Which operators carry a lower bound: one C=O bond of cyclopropenone

Cyclopropenone (C₃H₂O, SMILES O=C1C=C1, with its heavy atoms numbered from the left). Bond lengths in Å: O–C2 1.19. We keep 4 electrons in 4 localized RHF/6-31G* orbitals, and freeze the other 24. Filled in the mean field: 1 = σ(O–C2), 2 = π(O–C2). Empty: 3 = π*(O–C2), 4 = σ*(O–C2).

Let a_p and b_p remove an up and a down electron from orbital p, and E_pq = a_p†a_q + b_p†b_q. Then H = Σ h_pq E_pq + ½ Σ (pq|rs) (E_pq E_rs − δ_qr E_ps) is defined by these rounded integrals, with h_pq = h_qp and (pq|rs) = (qp|rs) = (rs|pq). Any others are set to zero. That can drop small repulsion integrals, apart from their mean field, which we add to h. With that and the rounding, this H is only a model of the active space. Energies are in millihartree.
h11 = −3378, h22 = −2346, h33 = −1613, h44 = −1643, h14 = −285, h23 = −255
(11|11) = 914, (11|22) = 654, (11|33) = 547, (11|44) = 784, (22|22) = 627, (22|33) = 481, (22|44) = 601, (33|33) = 522, (33|44) = 542, (44|44) = 732
(12|12) = 84, (13|13) = 26, (14|14) = 175, (23|23) = 124, (24|24) = 35, (34|34) = 44
(11|14) = 92, (11|23) = 66, (22|14) = 105, (22|23) = 122, (33|14) = −18, (33|23) = −14, (44|14) = 68, (44|23) = 52
(12|24) = 16, (12|34) = 50, (13|24) = 28, (13|34) = −13, (14|23) = 112

E₀ is the lowest energy of this finite-basis H for 4 electrons with total spin 0. ⟨H⟩ is linear in the moments γ_pq = ⟨E_pq⟩ and Γ(pq|rs) = ⟨E_pq E_rs⟩ − δ_qr γ_ps, the spin-free one- and two-electron reduced density matrices (RDMs). As H is real, we can take the state to be real, with γ_pq = γ_qp and Γ(pq|rs) = Γ(rs|pq) = Γ(qp|sr). Minimizing ⟨H⟩ over all values of the moments that meet a chosen set of necessary conditions is a semidefinite program, and gives a lower bound (the variational 2-RDM method, or bootstrap).

Our operators are the excitations E_pq, the triplet excitations M_pq = √6 b_p†a_q, the singlet pairs S_pq = b_q a_p + b_p a_q, the triplet pairs T_pq = √6 a_q a_p, the hole pairs S† and T†, and c_p = √2 a_p and c†. The square roots only clear fractions. Averaging a state over all directions of its spin leaves γ and Γ unchanged, so we always do so, for trial states too. Then γ and Γ determine the averages of our operators' products. Normal ordering gives
⟨E_pq†E_rs⟩ = δ_pr γ_qs + Γ(qp|rs)
⟨M_pq†M_rs⟩ = 3δ_pr γ_qs − Γ(qp|rs) − 2Γ(qs|rp)
⟨S_pq†S_rs⟩ = Γ(pr|qs) + Γ(ps|qr)
⟨T_pq†T_rs⟩ = Γ(pr|qs) − Γ(ps|qr)
For holes, add 2δ_pq w_rs + 2δ_rs w_pq − δ_ps w_rq − δ_rq w_ps to each Γ(pq|rs), where w = δ − γ.

The N-representability conditions that we impose are:
- Sum rules, two for the number of electrons and one for the total spin: R = Σ γ_pp − 4, R_pq = Σ_r Γ(pq|rr) − 3γ_pq and V_pq = Σ_r Γ(pr|rq) are zero.
- Box bounds: 0 ≤ γ_pp ≤ 2, 0 ≤ Γ(pp|qq) ≤ 4, and any other γ is within ±1 and Γ within ±2.
- ⟨A†A⟩ ≥ 0 for each single operator A above.
- The square O†O has ⟨O†O⟩ ≥ 0 for every real combination O of the operators in a chosen basis, so that their moment matrix ⟨A†B⟩ is positive semidefinite. It has a block for each type of operator, and the constant 1 counts as type E. Complete blocks give the P (S, T), Q (S†, T†) and G (E, M) conditions.

This H is small enough to diagonalize, so we do that first. To make a trial state, we take the main kets of the exact lowest state, and optimize and round their amplitudes. This trial state, which we don't normalize, gives an upper bound. In its kets, pq creates the singlet pair a_p†b_q† + a_q†b_p†, and pp creates a_p†b_p†.
ψ = 500|11 22⟩ − 59|11 33⟩ − 25|22 44⟩ − 19|11 23⟩ − 15|14 23⟩ − 9|11 44⟩ + 9|12 34⟩ − 5|14 33⟩ + 5|33 44⟩ − 4|22 33⟩
Its energy is U ≈ −7499.853, and its correlation energy, counted from its first ket, is 41. The orbitals hold 1.99, 1.96, 0.04 and 0.01 electrons. By the gap we mean U minus the lower bound, and by a gain or loss a rise or fall of the lower bound. We also use E₀ to judge our progress and decide when to stop.

We start with all 73 operators in the basis. The bound is then −7500.589, and the gap is 0.736. Adding the T1 and T2 conditions as well, ⟨O†O + OO†⟩ ≥ 0 for every cubic O, would leave 0.033. The question is which of our operators the bound needs, if we let the gap grow to a limit of about 4.9. Choices are made before rounding, and ties or very near ties are broken arbitrarily. Gains, losses and computed bounds follow from the rounded gaps, so a very small gain or loss shows as zero. Moments, matrix entries, weights and other diagnostics are each rounded from unrounded values, so they can disagree in the last digits, or show as zero when small. Numbers are computed in floating point unless they are called proved. Proved bounds are rounded outwards, and the windows between them come from the printed numbers, as do percentages. By the minimizer we mean the optimal moments, taken near their analytic centre if they aren't unique.

Leaving aside the smallest blocks:
block | operators | gap without it | gap with no other block
E | 17 | 76.4 | 35.6
M | 16 | 2.613 | 92.0
S | 10 | 1.385 | 1266
S† | 10 | 1.915 | 1184
T | 6 | 0.736 | 3887
T† | 6 | 0.736 | 3887

The dual solution is a certificate: it writes ⟨H⟩ as the bound plus nonnegative terms, such as weighted squares. A term's slack is its value in ψ, so the slacks add up to the gap and show where the bound, or ψ, falls short. In a tight certificate, an operator's square can therefore have a large weight only if the operator nearly annihilates ψ. A certificate's split into squares isn't unique, so squares that we quote in different places can come from different splits.

These are some of the certificate's main squares:
weight | operator | slack
730 | E14 + 0.22 E23 + 0.1 E32 − 0.1 + … | 0.16
246 | E12 + 0.61 E43 − 0.22 E34 − 0.15 E21 + … | 0.07
165 | E23 − 0.38 E33 − 0.25 E22 + 0.57 + … | 0.16
89 | S11† + 0.44 S22† + 0.12 S23† + 0.06 S44† + … | 0.01
80 | M14 + 0.7 M23 + 0.2 M33 − 0.12 M22 + … | 0.04
37 | E33 + E22 − 2 + … | 0.05
To see why E14 and E32 go together, note that E14|14 23⟩ = 2 E32|11 22⟩ and E14|12 34⟩ = −E32|11 22⟩. In ψ, |14 23⟩, |12 34⟩ and |11 22⟩ have amplitudes −15, 9 and 500, so they cancel in E14 + 0.078 E32. Its square averages to 0.0056 in ψ, against 0.017 for E14 alone.
Since E12 puts an electron into the nearly full σ(O–C2), it nearly annihilates ψ, and its square averages to only 0.013 there.
The sum E22 + E33 counts the electrons in π(O–C2) and π*(O–C2) together, and that number fluctuates much less than its parts: its variance is 0.0015 in ψ, against 0.064 for E33 alone.

We first remove the whole of blocks T, c and c†, which leaves a gap of 0.736. We then try removing each operator in turn, and drop E11, M11, M12, M13, M21, M24, M31, M34, M42, M43, S14, S12†, S13†, S24†, S34†, T12†, T13†, T24† and T34†, which add little. That leaves a gap of 0.737. From here we remove one operator at a time. Removing an operator is like adding an infinite ε to its diagonal entry in the moment matrix. As ε grows, the bound falls at the rate Z, the operator's diagonal entry in the certificate's Gram matrix. But Z shrinks as other operators take over, at first over the range r = −Z/(dZ/dε). So Zr is a rough guide to the loss. It is usually too low, and far too low if the others can't take over fully. One extra solve gives Z and r for every operator, from the interior-point solver's Hessian on the central path at a barrier weight of gap/200. The first time, we try every removal by solving again. After that we try the four with the least Zr, five at random, and those that lost least when last tried. We take the one that loses least, and the tables show it with a random sample of the others that we tried.

Next we remove these, with the gap after each: S13 → 0.745; S24 → 0.751.

With 38 operators left, the gap is 0.751. We try 9 removals, and show 6.
operator | Z | r | Zr | loss
E14 | 726 | 0.39 | 283 | 94.4
E22 | 52 | 0.0037 | 0.19 | 0.218
E24 | 223 | 0.0066 | 1.5 | 1.615
E31 | 0.025 | 0.50 | 0.013 | 0.023
M22 | 2.0 | 0.0054 | 0.011 | 0.014
S23 | 3.4 | 0.0029 | 0.010 | 0.039
We remove M22, which flips the spin in π(O–C2). That makes E22 matter more: its loss rises from 0.218 to 0.381.

With 37 operators left, the gap is 0.765. We try 11 removals, and show 9.
operator | Z | r | Zr | loss
E21 | 16 | 0.0042 | 0.067 | 0.504
E22 | 60 | 0.0050 | 0.30 | 0.381
E31 | 0.021 | 0.51 | 0.011 | 0.019
M23 | 38 | 0.0075 | 0.29 | 2.70
M33 | 7.5 | 0.018 | 0.14 | 0.509
M44 | 1.5 | 0.018 | 0.027 | 0.049
S23 | 5.7 | 0.0040 | 0.023 | 0.045
S11† | 84 | 0.0065 | 0.55 | 1.677
S14† | 1.5 | 0.0082 | 0.012 | 0.018
We remove S14†, which puts a singlet pair into σ(O–C2) and σ*(O–C2).

With 36 operators left, the gap is 0.783. We try 10 removals, and show 7.
operator | Z | r | Zr | loss
E24 | 226 | 0.0081 | 1.8 | 7.54
E31 | 0.029 | 0.46 | 0.013 | 0.014
E34 | 38 | 0.00069 | 0.026 | 3.27
E44 | 0.81 | 0.033 | 0.027 | 0.119
M32 | 0.67 | 1.0 | 0.67 | 2.62
S23 | 7.4 | 0.0048 | 0.036 | 0.111
T14† | 140 | 0.0084 | 1.2 | 0.973
We remove E31, which moves an electron from σ(O–C2) to π*(O–C2).

With 35 operators left, the gap is 0.797. We try 9 removals, and show 7.
operator | Z | r | Zr | loss
E24 | 228 | 0.0090 | 2.1 | 8.15
E43 | 92 | 0.051 | 4.7 | 1.509
E44 | 0.82 | 0.033 | 0.027 | 0.113
M44 | 1.9 | 0.020 | 0.038 | 0.071
S23 | 5.9 | 0.0054 | 0.032 | 0.125
S11† | 87 | 0.0073 | 0.64 | 2.57
S22† | 30 | 0.0052 | 0.16 | 1.815
We remove M44, which flips the spin in σ*(O–C2).

With 34 operators left, the gap is 0.868. We try 12 removals, and show 9.
operator | Z | r | Zr | loss
1 | 251 | 0.0014 | 0.35 | 0.577
E33 | 66 | 0.0056 | 0.37 | 1.116
E34 | 14 | 0.0066 | 0.092 | 52.3
E44 | 1.1 | 0.081 | 0.089 | 150.4
S23 | 5.9 | 0.0053 | 0.031 | 0.107
S33 | 17 | 0.0039 | 0.066 | 0.783
S11† | 85 | 0.0080 | 0.68 | 2.58
S23† | 6.3 | 0.0047 | 0.030 | 0.213
T23† | 106 | 0.0077 | 0.82 | 1.220
We remove S23, which takes a singlet pair from π(O–C2) and π*(O–C2).
The new minimizer has Γ(24|34) = 0.0046 (0.0013 in ψ; coefficient 0 in ⟨H⟩), Γ(11|11) = 1.98, Γ(12|13) = 0, Γ(14|14) = −0.105, Γ(22|33) = 0.008, Γ(23|32) = 0.006 and Γ(44|44) = 0.0063. For O = S44 − 0.5 S23 + 0.05 S11,
⟨O†O⟩ = 2Γ(44|44) + 0.25[Γ(22|33) + Γ(23|32)] + 0.005Γ(11|11) − 2Γ(24|34) + 0.2Γ(14|14) − 0.1Γ(12|13) = 0.0126 + 0.0035 + 0.0099 − 0.0092 − 0.0210 + 0.0000 = −0.0042, against 0.0032 in ψ.

With 33 operators left, the gap is 0.975. We try 9 removals, and show 7.
operator | Z | r | Zr | loss
E34 | 12 | 0.0071 | 0.085 | 52.3
E42 | 0.27 | 1.7 | 0.46 | 0.878
E43 | 94 | 0.060 | 5.6 | 1.962
E44 | 1.2 | 0.079 | 0.095 | 150.5
S12 | 0.22 | 1.0 | 0.22 | 0.414
S34 | 40 | 0.051 | 2.0 | 0.414
S23† | 13 | 0.0061 | 0.079 | 0.265
We remove S23†, which puts a singlet pair into π(O–C2) and π*(O–C2). That makes E22 matter more: its loss rises from 0.656 to 3.41.
The new minimizer has Γ(12|13) = −0.008 (−0.001 in ψ; coefficient 0 in ⟨H⟩). For A = S11†, B = S23† and C = S44†,
⟨A†A⟩ = 4 − 4γ11 + 2Γ(11|11) = 0.013
⟨A†B⟩ = 2Γ(12|13) = −0.016, ⟨B†B⟩ = 2 − γ22 − γ33 + Γ(22|33) + Γ(23|32) = 0.014
⟨A†C⟩ = 2Γ(14|14) = −0.21, ⟨B†C⟩ = 2Γ(24|34) = 0.01, ⟨C†C⟩ = 4 − 4γ44 + 2Γ(44|44) = 3.96
So O = A + 0.7B + 0.05C has ⟨O†O⟩ = −0.013, against 0.0077 in ψ.

With 32 operators left, the gap is 1.240. We try 10 removals, and show 6.
operator | Z | r | Zr | loss
E21 | 10 | 0.0047 | 0.047 | 0.238
E24 | 253 | 0.024 | 6.1 | 11.47
M33 | 17 | 0.058 | 1.0 | 2.07
S12 | 0.22 | 1.0 | 0.22 | 0.415
S33 | 4.3 | 0.020 | 0.086 | 0.417
S34 | 41 | 0.044 | 1.8 | 0.415
We remove E21, which moves an electron from σ(O–C2) to π(O–C2). That makes E43 matter more: its loss rises from 2.07 to 6.01.
The new minimizer has Γ(13|43) = 0.0031 (−0.0004 in ψ; coefficient −26 in ⟨H⟩, counting every term with this moment) and Γ(34|43) = −0.0013 (0.0012 in ψ; coefficient 44 in ⟨H⟩). For A = E13, B = E34, C = E21 and D = E43,
⟨A†A⟩ = γ33 + Γ(13|31) = 0.0025
⟨A†B⟩ = Γ(13|43) = 0.0031, ⟨B†B⟩ = γ44 + Γ(34|43) = 0.0119
⟨A†C⟩ = Γ(12|13) = 0, ⟨B†C⟩ = Γ(12|34) = −0.0197, ⟨C†C⟩ = γ11 + Γ(12|21) = 0.037
⟨A†D⟩ = Γ(13|34) = −0.0055, ⟨B†D⟩ = Γ(34|34) = 0.0071, ⟨C†D⟩ = Γ(12|43) = −0.003, ⟨D†D⟩ = γ33 + Γ(34|43) = 0.038
So O = A − B − 0.5C + 0.3D has ⟨O†O⟩ = −0.0055, against 0.0040 in ψ.

With 31 operators left, the gap is 1.478. We try 13 removals, and show 7.
operator | Z | r | Zr | loss
E14 | 710 | 0.40 | 284 | 123.6
E44 | 1.3 | 0.064 | 0.083 | 150.5
S11 | 0.35 | 2.1 | 0.74 | 1.235
S12 | 0.20 | 1.0 | 0.20 | 0.387
S33 | 7.4 | 0.018 | 0.13 | 0.766
S34 | 41 | 0.038 | 1.6 | 0.387
S22† | 5.2 | 0.037 | 0.19 | 154.4
We remove S12, which takes a singlet pair from σ(O–C2) and π(O–C2).
The new minimizer has Γ(33|44) = 0.001 (0.008 in ψ) and Γ(34|43) = −0.0011 (0.0012 in ψ; coefficient 44 in ⟨H⟩). For A = S34 and B = S12,
⟨A†A⟩ = Γ(33|44) + Γ(34|43) = 0
⟨A†B⟩ = Γ(13|24) + Γ(14|23) = −0.142, ⟨B†B⟩ = Γ(11|22) + Γ(12|21) = 1.95
So O = A + 0.1B has ⟨O†O⟩ = −0.0089, against 0.0026 in ψ.

Next we remove S34, which leaves a gap of 1.865.

With 29 operators left, the gap is 1.865. We try 13 removals, and show 7.
operator | Z | r | Zr | loss
E14 | 709 | 0.34 | 241 | 130.1
E42 | 0.33 | 2.1 | 0.69 | 1.38
M33 | 17 | 0.053 | 0.90 | 2.33
S33 | 8.5 | 0.028 | 0.24 | 0.770
S44 | 76 | 0.018 | 1.4 | 1.21
S22† | 5.8 | 0.023 | 0.13 | 154.6
S33† | 0.27 | 2.4 | 0.65 | 2.29
We remove S33, which takes a singlet pair from π*(O–C2).
The new minimizer has Γ(13|13) = −0.083 (−0.02 in ψ; coefficient 26 in ⟨H⟩), Γ(34|34) = −0.0013 (0.005 in ψ; coefficient 44 in ⟨H⟩), Γ(24|24) = −0.067 (−0.035 in ψ; coefficient 35 in ⟨H⟩), Γ(11|11) = 1.98, Γ(12|12) = 0.01, Γ(14|14) = −0.107, Γ(22|22) = 1.95, Γ(23|23) = −0.228, Γ(33|33) = 0.033 and Γ(44|44) = 0.008. For O = S44 + 0.9 S33 + 0.1 S11 + 0.1 S22,
⟨O†O⟩ = 2Γ(44|44) + 1.62Γ(33|33) + 0.02Γ(11|11) + 0.02Γ(22|22) + 3.6Γ(34|34) + 0.4Γ(14|14) + 0.4Γ(24|24) + 0.36Γ(13|13) + 0.36Γ(23|23) + 0.04Γ(12|12) = 0.148 (diagonal) − 0.186 (cross terms) = −0.038, against 0.010 in ψ.

With 28 operators left, the gap is 2.635. We try 10 removals, and show 6.
operator | Z | r | Zr | loss
E22 | 123 | 0.0062 | 0.76 | 8.42
E33 | 107 | 0.0058 | 0.62 | 20.01
E41 | 4.7 | 1.9 | 8.9 | 17.92
S44† | 0.39 | 2.1 | 0.82 | 1.48
T14† | 28 | 0.00082 | 0.023 | 0.147
T23† | 25 | 0.00094 | 0.024 | 0.147
We remove T14†, which puts a triplet pair into σ(O–C2) and σ*(O–C2).
The new minimizer has Γ(12|43) = −0.013 (−0.003 in ψ; coefficient 100 in ⟨H⟩). For A = T14† and B = T23†,
⟨A†A⟩ = 6 − 3γ11 − 3γ44 + Γ(11|44) − Γ(14|41) = 0
⟨A†B⟩ = Γ(12|43) − Γ(13|42) = −0.012, ⟨B†B⟩ = 6 − 3γ22 − 3γ33 + Γ(22|33) − Γ(23|32) = 0
So O = A + B has ⟨O†O⟩ = −0.024, against 0.0006 in ψ.

Next we remove T23†, which leaves a gap of 2.782.

With 26 operators left, the gap is 2.782. We try 8 removals, and show 7.
operator | Z | r | Zr | loss
E24 | 280 | 0.020 | 5.6 | 177.6
E42 | 0.55 | 2.1 | 1.2 | 2.36
E44 | 1.5 | 0.057 | 0.086 | 150.5
S11 | 0.20 | 1.6 | 0.32 | 0.32
S22 | 0.084 | 2.4 | 0.20 | 0.28
S44 | 64 | 0.014 | 0.90 | 0.32
S22† | 14 | 0.0093 | 0.13 | 160.9
We remove S22, which takes a singlet pair from π(O–C2).
The new minimizer has Γ(24|24) = −0.089 (−0.04 in ψ; coefficient 35 in ⟨H⟩), Γ(11|11) = 1.98, Γ(12|12) = 0.01, Γ(14|14) = −0.112, Γ(22|22) = 1.95 and Γ(44|44) = 0.0063. For O = S44 + 0.06 S11 + 0.05 S22,
⟨O†O⟩ = 2Γ(44|44) + 0.0072Γ(11|11) + 0.005Γ(22|22) + 0.24Γ(14|14) + 0.2Γ(24|24) + 0.012Γ(12|12) = 0.0126 + 0.0143 + 0.0098 − 0.0269 − 0.0178 + 0.0001 = −0.0079, against 0.0045 in ψ.

With 25 operators left, the gap is 3.06. We try 10 removals, and show 8.
operator | Z | r | Zr | loss
1 | 625 | 0.0021 | 1.3 | 4.40
E44 | 2.2 | 0.027 | 0.059 | 150.5
M23 | 56 | 0.10 | 5.6 | 7.14
S11 | 0.12 | 1.1 | 0.13 | 0.04
S44 | 38 | 0.0058 | 0.22 | 0.04
S22† | 23 | 0.017 | 0.39 | 169.6
S33† | 0.71 | 1.6 | 1.1 | 51.7
S44† | 0.45 | 2.1 | 0.95 | 1.75
We remove S11, which takes a singlet pair from σ(O–C2).
The new minimizer has Γ(14|14) = −0.114 (−0.100 in ψ; coefficient 175 in ⟨H⟩), Γ(44|44) = 0.0047 (0.0057 in ψ) and Γ(11|11) = 1.98. For O = S44 + 0.06 S11,
⟨O†O⟩ = 2Γ(44|44) + 0.0072Γ(11|11) + 0.24Γ(14|14) = 0.0094 + 0.0143 − 0.0274 = −0.0037, against 0.0017 in ψ.

Next we remove S44, which leaves a gap of 3.10.

Every removal that we try now would take the gap past our limit, so we stop. A check of all the removals shows that the cheapest, of S44†, would raise it to 4.94. We end with these 23 operators, for which the bound is −7502.95 and the gap is 3.10:
Block E: all but E11, E21 and E31
Block M: M14, M23, M32, M33, M41
Block S†: S11†, S22†, S33†, S44†

Losses don't add. Two operators that can stand in for each other lose more together than the sum, and two that need each other lose less. We try a random 40 of the 183 pairs that share an orbital or a block. These are the three that lose most relative to the sum, the two that lose least, and three more at random:
A | B | without A | without B | without both
1 | E43 | 5.29 | 81.0 | 92.6
E13 | E14 | 164.4 | 142.8 | 347
E13 | E22 | 164.4 | 9.69 | 396
E22 | E33 | 9.69 | 19.58 | 196.2
E23 | E34 | 94.4 | 326 | 385
E33 | E44 | 19.58 | 150.8 | 161.0
E43 | M14 | 81.0 | 11.37 | 291.6
M23 | M41 | 7.10 | 4.48 | 11.97

For comparison, a greedy search upwards from an empty basis picks these, with the gap after each: E14, E23, E32 and E33 → 2034; E41 → 1700; E44 → 1493; E12, E21 and E34 → 928; E24 → 733; E13 → 404; E31 → 227.0; E43 → 136.3; E42 → 64.6; E22 → 35.7; M14, M23 and M32 → 18.46; M41 → 13.74; the constant → 7.42; M33 → 5.19; M13 and M31 → 4.70.

For a proof in whole numbers, we take the conditions that we chose, and leave out operators or split blocks wherever that loses little. We then search for whole numbers near their sum-of-squares certificate for 40⟨H⟩, by lattice reduction and simulated annealing, having found nothing good enough for 4⟨H⟩, 10⟨H⟩ or 20⟨H⟩. Each Gram matrix Z below is given by its lower triangle. It is positive semidefinite, since in Gaussian elimination every pivot is positive, and so Σ Z_AB ⟨A†B⟩ ≥ 0.

1: 34125
E14: −456 26889
E22: −17400 433 8879
E33: −15762 −2656 8001 7638
E23: −7611 7143 4078 2367 7454
E32: −848 2919 470 38 1381 383
E41: −688 2125 378 60 1017 280 205
E44: 2103 −871 −1070 −914 −444 −116 −89 185
Pivots: 34125, 26883, 5.4, 13, 39, 0.11, 0.08, 0.94

E12: 14375
E24: 640 12367
E13: 2308 1120 6260
E43: 7886 −136 2215 4522
E34: 2000 2145 −520 834 829
E42: 349 482 32 163 136 27
Pivots: 14375, 12339, 5806, 8.1, 20, 0.17

M14: 4739
M23: 2920 1971
M33: 1624 1235 934
M32: −351 −229 −136 27
M41: −307 −193 −111 23 20
Pivots: 4739, 172, 58, 0.01, 0.02

S11†: 3576
S22†: 840 1430
S33†: 260 206 36
S44†: 227 109 23 17
Pivots: 3576, 1233, 0.06, 0.03

Single squares, with |O|² = O†O: 1608|S12†|²
Sum rules: −60631 R + 19610 R11 + 6778 R14 + 4942 R22 + 5280 R23 + 2270 R33 + 21238 R44 − 8482 V11 + 582 V14 − 4141 V22 − 4616 V23 + 3262 V33 − 6853 V44
Subtract the averages of all these from 40⟨H⟩. For example, these coefficients of 40⟨H⟩ split as follows:
γ14: −22800 = −2466 (E) − 20334 (sum rules)
γ23: −20400 = −3744 (E) − 816 (M) − 15840 (sum rules)
Γ(11|23): 5280 = 5280 (sum rules)
Γ(12|21): 3360 = 14375 (E) + 1608 (single squares) − 12623 (sum rules)
Γ(14|14): 7000 = 4250 (E) + 1842 (M) + 908 (S†)
Γ(14|23): 8960 = 7872 (E) + 1088 (M)
Γ(14|32): 8960 = 14846 (E) − 5886 (M)
Γ(22|23): 9760 = 9096 (E) + 664 (sum rules)
Γ(23|23): 4960 = 2762 (E) + 1374 (M) + 824 (S†)
The remainder is −300101 − 12γ11 + 30Γ(11|44) + 22Γ(22|33) + 36Γ(44|44), which by the box bounds is at least −300125.
So E₀ ≥ −300125/40. The computed bound was −7502.95, so this shorter proof gives up 0.18.

With the trial state, we have proved −7503.13 ≤ E₀ ≤ −7499.85, a window of 3.28, or 8.0% of ψ's correlation energy. Our earlier diagonalization gave E₀ ≈ −7499.89, so the lower bound is off by 3.24 and the upper by 0.04.